Ground-state phase diagram of the Ising model on the ABC-stacked kagome lattice

The infinite ABC-stacked kagome lattice has sites (3,0,0), (1,1,0), (0,1,1), repeated with periods (2,0,1), (0,2,−1) and (−2,2,1), with metric R² = x² + xy + y² + 4z². Each site has a spin σ = ±1, and H = Σ J σᵢσⱼ − Σ h σᵢ, counting each pair once, with couplings labelled by symmetry class.

class | R² | example | pairs per site
1 | 3 | (3,0,0) to (1,1,0) | 2
2 | 5 | (1,1,0) to (0,1,1) | 2
3 | 8 | (−2,1,0) to (0,1,1) | 2

Bound the ground-state energy per site, E₀, for all real J₁, J₂, J₃ and h.

With spatial averages M = ⟨σ⟩ and C = ⟨σᵢσⱼ⟩, the energy per site is E = −hM + 2J₁C₁ + 2J₂C₂ + 2J₃C₃. An inequality that holds in every state of a small cluster can be averaged over all the cluster's symmetry images. That makes it a linear constraint on these moments in any configuration, periodic or not. Below, a, b, c, … are the values on a cluster's sites, in order, and brackets give the classes of their pairs. A star marks the image under reversal of all spins.

On the pair a (−2,1,0), b (0,1,1) [in class 3], L₁ = ⟨(1−a)(1−b)⟩ = 1 − 2M + C₃ ≥ 0.
On (1,1,0), (0,1,1) [in class 2], L₂ = ⟨(1−a)(1−b)⟩ = 1 − 2M + C₂ ≥ 0.
On (3,0,0), (1,1,0) [in class 1], L₃ = ⟨(1−a)(1−b)⟩ = 1 − 2M + C₁ ≥ 0.
On the right triangle a (2,−1,0), b (1,1,0), c (0,1,1) [ab in class 1; bc in 2; ac in 3], ⟨(a−b+c)²⟩ = 3 − 2C₁ − 2C₂ + 2C₃ ≥ 1, as the sum is odd, so L₄ = 1 − C₁ − C₂ + C₃ ≥ 0.
On the sites of L₄, (b+c−a)² ≥ 1 gives L₅ = 1 − C₁ + C₂ − C₃ ≥ 0.
On (1,1,0), (0,1,1), (1,2,1) [bc in 1; ab, ac in 2], (b+c−a)² ≥ 1 gives L₆ = 1 + C₁ − 2C₂ ≥ 0.
On the sites of L₄, (a+b−c)² ≥ 1 gives L₇ = 1 + C₁ − C₂ − C₃ ≥ 0.
On the sites of L₆, (a+b+c)² ≥ 1 gives L₈ = 1 + C₁ + 2C₂ ≥ 0.
On (2,−1,0), (3,0,0), (1,1,0) [all pairs in class 1], (a+b+c)² ≥ 1 gives L₉ = 1 + 3C₁ ≥ 0.
On the rectangle a (2,−1,0), b (1,1,0), c (1,−1,1), d (0,1,1) [ab, cd in 1; ac, bd in 2; ad, bc in 3], ⟨(a+b+c+d−1)²⟩ = 5 − 8M + 4C₁ + 4C₂ + 4C₃ ≥ 1, so L₁₀ = 1 − 2M + C₁ + C₂ + C₃ ≥ 0.

These and their starred images enclose a polytope with 15 vertices, listed here up to reversal. As E is linear, its least value at a vertex bounds E₀ from below.

vertex | k with Lₖ = 0 | M | C₁ | C₂ | C₃ | E
I | 1, 2, 3, 4, 5, 6, 7 | 1 | 1 | 1 | 1 | 2J₁ + 2J₂ + 2J₃ − h
II | 2, 3, 5, 7, 8, 9 | 1/3 | −1/3 | −1/3 | 1 | (6J₃ − 2J₁ − 2J₂ − h)/3
III | 3, 6, 7, 9 | 1/3 | −1/3 | 1/3 | 1/3 | (2J₂ + 2J₃ − 2J₁ − h)/3
IV | 1, 3, 6, 9, 10 | 1/3 | −1/3 | 1/3 | −1/3 | (2J₂ − 2J₁ − 2J₃ − h)/3
V | 2, 3, 8, 9, 10 | 1/3 | −1/3 | −1/3 | 1/3 | (2J₃ − 2J₁ − 2J₂ − h)/3
VI | 1, 1*, 2, 2*, 4, 5, 8, 10, 10* | 0 | 1 | −1 | −1 | 2J₁ − 2J₂ − 2J₃
VII | 1, 1*, 4, 6, 9, 10, 10* | 0 | −1/3 | 1/3 | −1 | (2J₂ − 2J₁ − 6J₃)/3
VIII | 8, 9, 10, 10* | 0 | −1/3 | −1/3 | −1/3 | (−2J₁ − 2J₂ − 2J₃)/3
IX | 1, 2, 3, 10 | 1/2 | 0 | 0 | 0 | −h/2

Periodic structures realize these:
I: σ = +1 everywhere.
II: σ = −1 only where x ≡ 0 mod 2 (3-site cell).
III: σ = −1 only where y ≡ 1 mod 4 (6-site cell).
IV: σ = −1 only at (0,1,1), (1,0,2), with periods (2,2,0), (−2,4,0), (0,2,2) (6-site cell).
V: σ = −1 only where x + 2z ≡ 1 mod 4 (6-site cell).
VI: σ = −1 only where z ≡ 0 mod 2 (6-site cell).
VII: σ = −1 only where x + y + z ≡ 0 mod 2 (6-site cell).
VIII: σ = −1 only at (1,1,0), (−1,0,1), (0,1,1), (3,1,1), (1,0,2), (0,1,4), with periods (4,−2,0), (0,2,2), (2,4,−1) (12-site cell).
IX: σ = −1 only at (1,−2,0), (1,1,0), (3,−2,1), (−1,3,1), (2,3,1), (2,1,2), with periods (4,0,2), (0,4,−2), (−4,4,2) (24-site cell).

As all 15 are realized, the bound is always exact. A realized vertex is a ground state wherever no adjacent vertex (in brackets) is lower, for example:
VII: 8J₁ + 4J₂ + 12J₃ ≥ 3h (I), 8J₁ + 4J₂ + 12J₃ + 3h ≥ 0 (I*), 4J₃ ≥ h (IV), 4J₃ + h ≥ 0 (IV*), J₁ ≥ J₂ (VI), J₃ ≥ J₂ (VIII).
VIII: 4J₃ ≥ h (V), 4J₃ + h ≥ 0 (V*), 2J₁ ≥ J₂ + J₃ (VI), J₂ ≥ J₃ (VII).
IX: 4J₁ + 4J₂ + 4J₃ ≥ h (I), 4J₂ + h ≥ 4J₁ + 4J₃ (IV), 4J₃ + h ≥ 4J₁ + 4J₂ (V), 4J₁ + h ≥ 4J₂ + 4J₃ (VI).

The last table starts from the box in which each moment has its own range, and admits the Lₖ by cluster size. It counts the region's vertices and those that a structure realizes. The searches whose results were kept took 0.02 s, with candidate clusters and inequalities already listed.

inequalities | vertices | realized | relative volume
none | 16 | 2 | 13.1
up to 2 sites | 9 | 3 | 3.27
up to 3 sites | 13 | 10 | 1.05
up to 4 sites | 15 | 15 | 1.00